Building Bazley's bound for ¹Σg⁺, ³Σu⁺ and ¹Σu⁺ in C₃¹⁶⁺ (line, R = 0.3 bohr)

Two electrons move in the continuum around fixed nuclei: C(1), C(2) and C(3) lie on a line in that order, with spacing R, where R = 0.3. In atomic units Ĥ = h₁ + h₂ + 1/r₁₂, with h = −∇²/2 − 6/r_C(1) − 6/r_C(2) − 6/r_C(3). Energies omit the nuclear repulsion, 2·36/0.3 + 36/0.6 = 300. The point group is D∞h, of whose rotations about the z axis only multiples of 45° are used to sort the states. In each of the sectors ¹Σg⁺ (totally symmetric), ³Σu⁺ (transforming like z) and ¹Σu⁺, the levels are E₀ ≤ E₁ ≤ …, with each multiplet counted once. Which configurations carry the lower bound on E₀?

Bounds are rounded outwards (lower ones down, upper ones up). Gaps and percentages come from the printed numbers.

The states of h below −7.7 are counted by the eigenvalues above 1 of its Birman–Schwinger kernel. Expanding that in 1950 Sturmians, with a bound on the rest, shows that eigenvalue number 31 is at most 0.958, so there are only 30: 6×σg + 4×σu + 4×πu + 2×πg + 2×δg + δu + φu. Gaussian orbitals |i⟩ approximate those, and 3×σg + 2×σu + πg + 2×πu + δg more, marked °, allow for correlation. Bounds on their residuals prove h ≥ Σ eᵢ|i⟩⟨i| − 7.7(1 − P), where P projects on all 43. These are the main ones used below, with their radius about the centre of charge, their mean inverse distance from each kind of centre (which shows where they sit) and their e:

orbital | √⟨r²⟩ | ⟨1/r_C(1)⟩ | ⟨1/r_C(2)⟩ | e
1σg | 0.251 | 3.73 | 6.31 | −58.388
1σu | 0.363 | 4.53 | 3.30 | −43.706
2σg | 0.449 | 3.47 | 4.12 | −29.124
1πu | 0.448 | 2.31 | 2.87 | −27.706
3σg | 0.62 | 2.09 | 2.06 | −21.104
2σu | 0.81 | 1.77 | 1.63 | −17.487
4σg | 1.0 | 1.43 | 1.69 | −13.675
3σu | 0.94 | 1.39 | 1.31 | −11.010
4σu | 1.4 | 1.00 | 0.96 | −9.729
5σu° | 0.55 | 3.92 | 3.75 | −3.633
6σu° | 0.76 | 3.92 | 2.53 | −2.259

Without repulsion a configuration has its bare energy, the sum of its e. A state with an electron outside P is only known to lie above −58.388 − 7.7 = −66.088, a ceiling on every bound from these orbitals. Bazley's projection restores part of the repulsion: by Cauchy–Schwarz, 1/r₁₂ is at least the operator that is (Q r₁₂ Q)⁻¹ on a set Q of configurations and 0 elsewhere, so that replacement lowers every level. A bound is set either by an eigenvalue of the matrix inside Q or by something left outside. Q starts from the lowest configuration. Each later step adds the lowest one outside if that holds the bound down, and otherwise the one that gains most at that step. The first few give a certificate: with their bare energies D on a diagonal and a rounded matrix M ≥ Q r₁₂ Q, completing squares in D + M⁻¹ − x leaves as many negative ones as there are eigenvalues below x. That is done with the exact M⁻¹ and shown rounded, without terms under 0.0005, and rounding M and x can leave it a little below the table's row for the same configurations. The conclusions use each table's last row, and not these short certificates.

¹Σg⁺ has 9·10/2 (σg⊗σg) + 6·7/2 (σu⊗σu) + 6·7/2 (πu⊗πu) + 3·4/2 (πg⊗πg) + 3·4/2 (δg⊗δg) + 1·2/2 (δu⊗δu) + 1·2/2 (φu⊗φu) = 101 configurations. From above, 256 correlated Gaussians give −112.7386, which leaves 4.0374 to recover from bare (1σg)².

added to Q | its bare energy | bound set by | E₀ ≥ | recovered
(1σg)² | −58.388 − 58.388 = −116.776 | Q's matrix | −113.658 | 77.2%
1σg 2σg | −58.388 − 29.124 = −87.512 | Q's matrix | −113.483 | 81.6%
(1σu)² | −43.706 − 43.706 = −87.412 | Q's matrix | −113.411 | 83.3%
(2σg)² | −29.124 − 29.124 = −58.248 | Q's matrix | −113.380 | 84.1%
(1πu)² | −27.706 − 27.706 = −55.412 | Q's matrix | −113.349 | 84.9%
1σg 3σg | −58.388 − 21.104 = −79.492 | Q's matrix | −113.329 | 85.4%
1σg 4σg | −58.388 − 13.675 = −72.063 | Q's matrix | −113.307 | 85.9%
all 101 |  | Q's matrix | −112.987 | 93.8%

For the first three, with x = −113.415:

rows of M | rows of M⁻¹, to four decimals | diagonal of D + M⁻¹ − x
0.321  −0.091  0.079 | 3.3801  0.5651  −0.4251 | 0.0191
−0.091  0.448  −0.128 | 0.5651  2.5203  0.6069 | 28.4233
0.079  −0.128  0.458 | −0.4251  0.6069  2.4263 | 28.4293

The quadratic form is about 28.429(v₃ − 0.015v₁ + 0.021v₂)² + 28.410(v₂ + 0.020v₁)² + 0.0011v₁². Outside Q nothing is below 1σg 3σg at −79.492, so E₀ ≥ −113.415, against the table's −113.411.

³Σu⁺ has 9·6 (σg⊗σu) + 6·3 (πu⊗πg) + 3·1 (δg⊗δu) = 75 configurations. From above, 256 correlated Gaussians give −99.7285, which leaves 2.3655 to recover from bare 1σg 1σu.

added to Q | its bare energy | bound set by | E₀ ≥ | recovered
1σg 1σu | −58.388 − 43.706 = −102.094 | Q's matrix | −100.025 | 87.5%
1σu 2σg | −43.706 − 29.124 = −72.830 | Q's matrix | −99.905 | 92.5%
1σg 2σu | −58.388 − 17.487 = −75.875 | Q's matrix | −99.887 | 93.3%
2σg 2σu | −29.124 − 17.487 = −46.611 | Q's matrix | −99.876 | 93.8%
1σg 6σu° | −58.388 − 2.259 = −60.647 | Q's matrix | −99.866 | 94.2%
1σg 4σu | −58.388 − 9.729 = −68.117 | Q's matrix | −99.855 | 94.7%
2σg 5σu° | −29.124 − 3.633 = −32.757 | Q's matrix | −99.848 | 94.9%
all 75 |  | Q's matrix | −99.764 | 98.5%

For the first three, with x = −99.89:

rows of M | rows of M⁻¹, to four decimals | diagonal of D + M⁻¹ − x
0.484  −0.133  −0.066 | 2.2128  0.4570  0.1548 | 0.0088
−0.133  0.627  0.050 | 0.4570  1.6973  −0.0687 | 28.7573
−0.066  0.050  0.796 | 0.1548  −0.0687  1.2734 | 25.2884

The quadratic form is about 28.757(v₂ + 0.016v₁ − 0.002v₃)² + 25.288(v₃ + 0.006v₁)² + 0.0006v₁². Outside Q nothing is below 1σg 3σu at −69.398, so E₀ ≥ −99.89, against the table's −99.887.

¹Σu⁺ has 9·6 (σg⊗σu) + 6·3 (πu⊗πg) + 3·1 (δg⊗δu) = 75 configurations. From above, 256 correlated Gaussians give −98.1584, which leaves 3.9356 to recover from bare 1σg 1σu.

added to Q | its bare energy | bound set by | E₀ ≥ | recovered
1σg 1σu | −58.388 − 43.706 = −102.094 | Q's matrix | −99.018 | 78.2%
1σg 2σu | −58.388 − 17.487 = −75.875 | Q's matrix | −98.935 | 80.3%
1σg 6σu° | −58.388 − 2.259 = −60.647 | Q's matrix | −98.888 | 81.5%
1σg 4σu | −58.388 − 9.729 = −68.117 | Q's matrix | −98.832 | 82.9%
1σg 5σu° | −58.388 − 3.633 = −62.021 | Q's matrix | −98.777 | 84.3%
1σu 3σg | −43.706 − 21.104 = −64.810 | Q's matrix | −98.727 | 85.6%
1σu 2σg | −43.706 − 29.124 = −72.830 | Q's matrix | −98.692 | 86.4%
all 75 |  | Q's matrix | −98.418 | 93.4%

For the first three, with x = −98.899:

rows of M | rows of M⁻¹, to four decimals | diagonal of D + M⁻¹ − x
0.326  −0.084  −0.045 | 3.2043  0.3781  0.2851 | 0.0093
−0.084  0.791  −0.105 | 0.3781  1.3368  0.2440 | 24.3608
−0.045  −0.105  0.645 | 0.2851  0.2440  1.6100 | 39.8620

The quadratic form is about 39.862(v₃ + 0.007v₁ + 0.006v₂)² + 24.359(v₂ + 0.015v₁)² + 0.0014v₁². Outside Q nothing is below 1σu 2σg at −72.830, so E₀ ≥ −98.899, against the table's −98.888.

Taking out of the full Q every configuration with an orbital of one symmetry lowers the bounds by:

orbitals | ¹Σg⁺ | ³Σu⁺ | ¹Σu⁺
σg | 3.789 (to bare (1σg)²) | 2.330 (to bare 1σg 1σu) | 3.676 (to bare 1σg 1σu)
σu | 0.184 | 2.330 (to bare 1σg 1σu) | 3.676 (to bare 1σg 1σu)
πu | 0.109 | 0.021 | 0.098
πg | 0.013 | 0.021 | 0.098
δg | 0.004 | under 0.001 | under 0.001
δu | under 0.001 | under 0.001 | under 0.001
φu | under 0.001 | unused | unused

The full bounds took 24 s. In the vector that attains each (uncertified), the slack comes from the projected repulsion and from replacing h by e. Those two parts reach from the unrounded bound up to that vector's own true energy, and so need not add up to the gap to the Gaussians' upper bound. That gap is also given relative to the ionization energy (the ion's ground energy, from a separate trial function, less this level's upper bound: −58.383 + 112.738 = 54.355 for ¹Σg⁺, −58.383 + 99.728 = 41.345 for ³Σu⁺, −58.383 + 98.158 = 39.775 for ¹Σu⁺).

sector | leading weights | true − projected repulsion | ⟨h₁ + h₂⟩ − bare | gap
¹Σg⁺ | (1σg)² 0.998, 1σg 2σg 0.00090, (1σu)² 0.00061 | 3.9662 − 3.7197 = 0.2465 | 0.0133 | 0.2484 (0.46%)
³Σu⁺ | 1σg 1σu 0.999, 1σu 2σg 0.00042, 1σg 2σu 0.00010 | 2.3355 − 2.3098 = 0.0257 | 0.0111 | 0.0355 (0.086%)
¹Σu⁺ | 1σg 1σu 0.998, 1σg 2σu 0.00063, 1σu 2σg 0.00032 | 3.8717 − 3.6162 = 0.2555 | 0.0157 | 0.2596 (0.65%)